A local average in the lattice gas on the honeycomb lattice with third neighbours

The infinite honeycomb lattice with third neighbours has sites A and B in each cell (x,y). With a bare letter meaning cell 0, the bonds of type 1 are the translates of A–B, A–B(−1,0) and A–B(0,−1); those of type 2 are the translates of A–B(−1,−1), A–B(−1,1) and A–B(1,−1). Each site holds n = 0 or 1 particles. The Boltzmann weight has a factor (3/5)^(nᵢnⱼ) for each bond of type 1, 2^(nᵢnⱼ) for each bond of type 2 and 4^nᵢ for each site. Bound ⟨nᵢ⟩ on site A, averaged over the lattice's symmetries, in any periodic Gibbs state.

Bounds are rounded outwards (lower ones down, upper ones up), and the gaps between them come from the printed numbers.

Averaging over lattice symmetries keeps a state Gibbs. In a Gibbs state any finite set of free sites has Boltzmann probabilities given its boundary (the Dobrushin–Lanford–Ruelle equations), but the boundary's distribution is unknown. So any quantity's average lies between its least and greatest conditional mean, and terms that average to zero by symmetry may be added to it first. The tables give these conditional means, with one boundary state for each distinct row of means, and in each ⟨X⟩ is the wanted average.

Let site 0 = A be free, with the boundary 1 = B, 2 = B(−1,0), 3 = B(0,−1), 4 = B(−1,−1), 5 = B(−1,1), 6 = B(1,−1). Take X = n₀, Y = (n₁ + n₂ + n₃)/3 and V = (n₄ + n₅ + n₆)/3. By symmetry ⟨Y⟩ = ⟨V⟩ and ⟨X⟩ = ⟨Y⟩.
boundary | odds 0:1 | X | Y | V | X + (43/72)(Y − V) + (27/59)(X − Y) | X + (8/31)(Y − V) + (2/29)(X − Y)
000000 | 1:4 | 4/5 | 0 | 0 | 1.166 | 0.855
000001 | 1:8 | 8/9 | 0 | 1/3 | 1.097 | 0.864
000011 | 1:16 | 16/17 | 0 | 2/3 | 0.974 | 0.834
000111 | 1:32 | 32/33 | 0 | 1 | 0.816 | 0.779
001000 | 5:12 | 12/17 | 1/3 | 0 | 1.075 | 0.818
001001 | 5:24 | 24/29 | 1/3 | 1/3 | 1.054 | 0.862
001011 | 5:48 | 48/53 | 1/3 | 2/3 | 0.968 | 0.859
001111 | 5:96 | 96/101 | 1/3 | 1 | 0.835 | 0.821
011000 | 25:36 | 36/61 | 2/3 | 0 | 0.953 | 0.757
011001 | 25:72 | 72/97 | 2/3 | 1/3 | 0.976 | 0.834
011011 | 25:144 | 144/169 | 2/3 | 2/3 | 0.937 | 0.86486
011111 | 25:288 | 288/313 | 2/3 | 1 | 0.837 | 0.852
111000 | 125:108 | 108/233 | 1 | 0 | 0.8152 | 0.685
111001 | 125:216 | 216/341 | 1 | 1/3 | 0.864 | 0.780
111011 | 125:432 | 432/557 | 1 | 2/3 | 0.872 | 0.846
111111 | 125:864 | 864/989 | 1 | 1 | 0.816 | 0.8649
X + (43/72)(Y − V) + (27/59)(X − Y) is least at 111000, so ⟨X⟩ ≥ 0.8152. X + (8/31)(Y − V) + (2/29)(X − Y) is greatest at 111111, so ⟨X⟩ ≤ 0.8649.

Using every such identity gives a linear program for the boundary states' probabilities. Each row below adds one set of free sites, which replaces any that it contains. Gaps are relative to |⟨nᵢ⟩|, which is 0.852 at the last row's midpoint.
region added | unknowns | ⟨nᵢ⟩ ≥ | ⟨nᵢ⟩ ≤ | gap | time
each single site | 20 | 0.826 | 0.865 | 4.6% | <0.01 s
B(−1,−1), A | 288 | 0.8487 | 0.8552 | 0.76% | 0.04 s
B(−1,0), A | 576 | 0.8494 | 0.8545 | 0.60% | 0.3 s

In row 2, the range is [0.5583, 0.9689] from one region and its own symmetries alone, [0.8264, 0.8624] with identities between single sites and [0.8479, 0.8554] with those between pairs. With the weight (3/5)^(nᵢnⱼ) changed to w^(nᵢnⱼ), row 2 gives [0.5351, 0.5544] at w = 1/4, [0.6784, 0.6919] at w = 2/5, [0.9196, 0.9211] at w = 3/4 and [0.9415, 0.9422] at w = 5/6.